The saturation field of the spin-1 XXZ J₁–J₂ chain with biquadratic exchange

Each site n ∈ ℤ has a spin Sₙ of length 1 (ħ = 1), and

H = H₀ − h Sᶻ_total, with H₀ = Σₙ [SˣₙSˣₙ₊₁ + SʸₙSʸₙ₊₁ + 2 (SᶻₙSᶻₙ₊₁ + SᶻₙSᶻₙ₊₂) + SˣₙSˣₙ₊₂ + SʸₙSʸₙ₊₂ − (Sₙ·Sₙ₊₁)²].

Bracket h_sat, the least h at which the polarized state is a ground state.

Bounds and percentage ranges are rounded outwards (lower ends down, upper ends up), sometimes with a tiny safety margin. Excesses come from the printed numbers.

The polarized state has ⟨H₀⟩ = 2 × 2 × 1 − 1 = 3 per site. A magnon (one spin lowered by a step) of momentum k costs h + T(k), with T(k) = −8 + 2 cos k + 2 cos 2k.

With u = cos k, h + T = h + 4u² + 2u − 10. This is h − 4 at k = 0 and h − 8 at k = π. Over all k, the largest root in h occurs at cos k = −1/4. Below it a magnon lowers the energy, so h_sat ≥ h₁ = 10.25, where h + T = 4(u + 0.25)².

N magnons that change H₀ by E prove h_sat ≥ −E/N. A site named twice is lowered twice. On Bloch sums of the magnon pairs S₁S₁, S₁S₂, S₁S₃ and S₁S₄ with momentum 0, H₀ changes by [[−20, 4, 2, 0], [4, −13, 2, 2], [2, 2, −14, 2], [0, 2, 2, −16]], with lowest level at most −22.1406, so h_sat ≥ 11.0703, above h₁. Each row below limits the span from the first magnon to the last, in sites, which cramps the larger N.

N | greatest span | states | momentum | mean span | h_sat ≥ | above h₁?
2 | 48 | 49 | 0 | 0.4 | 11.0859 | yes
3 | 24 | 324 | 0.58π | 12.7 | 10.7805 | yes
4 | 12 | 430 | 0 | 7.5 | 11.0153 | yes
5 | 8 | 378 | 0.81π | 7.0 | 10.2624 | yes
6 | 6 | 216 | 0 | 5.9 | 9.5955 | no

The two magnons favour S₁S₁ (77%), S₁S₂ (15%) and S₁S₄ (4.3%), with the rest spread over other configurations.

From above, H is the sum of the translates of

K = (1/2) (Sˣ₁Sˣ₂ + Sʸ₁Sʸ₂ + Sˣ₂Sˣ₃ + Sʸ₂Sʸ₃) + Sᶻ₁Sᶻ₂ + Sᶻ₂Sᶻ₃ + Sˣ₁Sˣ₃ + Sʸ₁Sʸ₃ + 2 Sᶻ₁Sᶻ₃ − (1/2) [(S₁·S₂)² + (S₂·S₃)²] − h[(1/3) (Sᶻ₁ + Sᶻ₂ + Sᶻ₃)],

whose polarized state lies below all its states with 1, 2, 3 and 4 magnons beyond h ≈ 12.00000, 11.433, 7.315 and 5.717 respectively (no larger number needs more than the highest of these), so h_sat ≤ 12.00001. Longer runs of sites, and added terms that cancel between translates, give these upper bounds:

cluster | equal shares | best terms added | excess over 11.0859 | time
S₁S₂S₃ | 12.00001 | 11.328 | 2.2% | 0.07 s
S₁…S₄ | 12.577 | 11.214 | 1.2% | 0.1 s
S₁…S₅ | 14.047 | 11.183 | 0.88% | 0.3 s

So 11.0859 ≤ h_sat ≤ 11.183, which exceeds h₁ by 8.1 to 9.2%. The lower bound comes from the row with N = 2 and greatest span 48, and the upper from the row S₁…S₅, by separate certificates that are not printed.

With coupling g on (Sₙ·Sₙ₊₁)², and 2, 3 and 4 magnons kept within spans of only 32, 16 and 10 sites, which can understate or hide their binding:

g | h₁ | reached at | from 2 to 4 magnons | best upper bound on S₁…S₅
−0.25 | 10.25 | cos k = −1/4 | not needed | 10.2501
−0.5 | 10.25 | cos k = −1/4 | not needed | 10.2501
−1.5 | 10.25 | cos k = −1/4 | 12.2702 (N = 2) | 12.3506
−2 | 10.25 | cos k = −1/4 | 13.4892 (N = 2) | 13.5552
−3 | 10.25 | cos k = −1/4 | 15.9591 (N = 2) | 16.0065